A two-dimensional donor in a disc with a magnetic field: hypervirial bounds

In effective atomic units, H = ½(−i∇ + A)² − 1/r acts in the 2D continuum region r < 5, with ψ = 0 at r = 5. The vector potential A_φ = 0.05r describes a uniform field B = 0.1. States go as e^(imφ). Use moments of the density to locate E, the second level with m = −2, and its force on the wall at r = R = 5, meaning −∂E/∂R at fixed potential. Levels are counted within that sector.

Bounds, including intermediate ones, are rounded outwards (lower ones down, upper ones up). Gaps come from the printed numbers.

Here ½(m/r + A_φ)² = 2/r² − 0.1 + 0.00125r². With r = 5x and e = 50E, u = √r × (radial function) obeys −u″ + Qu = eu, where Q = (15/4)/x² − 10/x − 5 + (25/16)x². Let ∫u² dx = 1 and w = u′(1)². For g(0) = 0, the commutator with g∂ + ∂g gives ⟨Dg⟩ = g(1)w, where Dg = ½g‴ + 2(e − Q)g′ − Q′g. So
  g = x: w = 2e + 10⟨1/x⟩ + 10 − (25/4)⟨x²⟩
  g = x²: w = 4e⟨x⟩ − (15/2)⟨1/x⟩ + 30 + 20⟨x⟩ − (75/8)⟨x³⟩
  g = x³: w = 6e⟨x²⟩ − 12 + 50⟨x⟩ + 30⟨x²⟩ − (25/2)⟨x⁴⟩
  g = x⁴: w = 8e⟨x³⟩ − (21/2)⟨x⟩ + 70⟨x²⟩ + 40⟨x³⟩ − (125/8)⟨x⁵⟩
  g = x⁵: w = 10e⟨x⁴⟩ + 90⟨x³⟩ + 50⟨x⁴⟩ − (75/4)⟨x⁶⟩
  g = x⁶: w = 12e⟨x⁵⟩ + (45/2)⟨x³⟩ + 110⟨x⁴⟩ + 60⟨x⁵⟩ − (175/8)⟨x⁷⟩
  g = x⁷: w = 14e⟨x⁶⟩ + 60⟨x⁴⟩ + 130⟨x⁵⟩ + 70⟨x⁶⟩ − 25⟨x⁸⟩
  g = x⁸: w = 16e⟨x⁷⟩ + (231/2)⟨x⁵⟩ + 150⟨x⁶⟩ + 80⟨x⁷⟩ − (225/8)⟨x⁹⟩
If Dg > 0 inside and g(1) ≤ 0, the two sides have opposite signs, so no level has that e. Dg is linear in e, so checking two energies excludes all between. The windows below are placed knowing the levels, from local-energy bounds.

g = x + x² − 16x³ − 172x⁴ + 900x⁵ − 1523x⁶ + 1101x⁷ − 292x⁸ has g(1) = 0 and
  x·Dg = e(2x + 4x² − 96x³ − 1376x⁴ + 9000x⁵ − 18276x⁶ + 15414x⁷ − 4672x⁸) + 5/2 + 232x + 1026x² − (50105/4)x³ + (318745/8)x⁴ − 56270x⁵ + (41423/2)x⁶ + 16395x⁷ + (79645/8)x⁸ − 27525x⁹ + (16425/2)x¹⁰.
At e = 16 that is 5/2 + 264x + 1090x² − (56249/4)x³ + (142617/8)x⁴ + 87730x⁵ − (543409/2)x⁶ + 263019x⁷ − (518371/8)x⁸ − 27525x⁹ + (16425/2)x¹⁰, which stays above 0.38 on 0 < x < 1, coming closest near x = 0.74.
At e = 19 that is 5/2 + 270x + 1102x² − (57401/4)x³ + (109593/8)x⁴ + 114730x⁵ − (653065/2)x⁶ + 309261x⁷ − (630499/8)x⁸ − 27525x⁹ + (16425/2)x¹⁰, which stays above 1.6 on 0 < x < 1, coming closest near x = 0.77.
This excludes 16 ≤ e ≤ 19.

g = x − 19x² + 176x³ − 903x⁴ + 2571x⁵ − 4160x⁶ + 3814x⁷ − 1849x⁸ + 369x⁹ has g(1) = 0 and
  x·Dg = e(2x − 76x² + 1056x³ − 7224x⁴ + 25710x⁵ − 49920x⁶ + 53396x⁷ − 29584x⁸ + 6642x⁹) + 305/2 − 2672x + (35803/2)x² − (231745/4)x³ + (814785/8)x⁴ − 102410x⁵ + (374159/8)x⁶ + (49087/4)x⁷ + 5810x⁸ − 62140x⁹ + (416025/8)x¹⁰ − (46125/4)x¹¹.
At e = 26 that is 305/2 − 2620x + (31851/2)x² − (121921/4)x³ − (687807/8)x⁴ + 566050x⁵ − (10009201/8)x⁶ + (5602271/4)x⁷ − 763374x⁸ + 110552x⁹ + (416025/8)x¹⁰ − (46125/4)x¹¹, which stays above 0.71 on 0 < x < 1, coming closest near x = 0.43.
At e = 32 that is 305/2 − 2608x + (30939/2)x² − (96577/4)x³ − (1034559/8)x⁴ + 720310x⁵ − (12405361/8)x⁶ + (6883775/4)x⁷ − 940878x⁸ + 150404x⁹ + (416025/8)x¹⁰ − (46125/4)x¹¹, which stays above 0.071 on 0 < x < 1, coming closest near x = 0.36.
This excludes 26 ≤ e ≤ 32.

Local-energy bounds show that the second level is the only one between e = 32 and 75, with the next Δ ≈ 61.2 higher. For each degree of g, linear programs extend chains of excluded windows inwards from those two values until the steps become small, each aimed part of the way to the known level and checked exactly. On what is left, any g with g(1) = 1 puts w between the extremes of Dg.
degree | new windows | e ≥ | e ≤ | gap/Δ | w ≥ | w ≤ | seconds
4 | 0 | 32 | 75 | 0.70 | – | – | 0.05
6 | 0 | 32 | 75 | 0.70 | – | – | 0.06
8 | 0 | 32 | 75 | 0.70 | – | – | 0.08
10 | 5 | 40 | 75 | 0.57 | – | – | 0.2
12 | 15 | 43.1 | 45.7 | 0.042 | 116.7 | 121.9 | 0.6
14 | 14 | 44.09 | 44.38 | 0.0047 | 118.67 | 119.27 | 0.8
16 | 14 | 44.191 | 44.215 | 3.9e-4 | 118.880 | 118.928 | 0.9
The best of these give 0.88382 ≤ E ≤ 0.88430, and the force w/(2R³) = w/250 lies between 0.47552 and 0.47572.

The eigenfunction has e ≈ 44.2, ⟨1/x⟩ ≈ 2.274, ⟨x⟩ ≈ 0.5507 and ⟨x²⟩ ≈ 0.3586 (uncertified), so the first relation reads w ≈ 88.4 + 22.7 + 10.0 − 2.2 ≈ 119.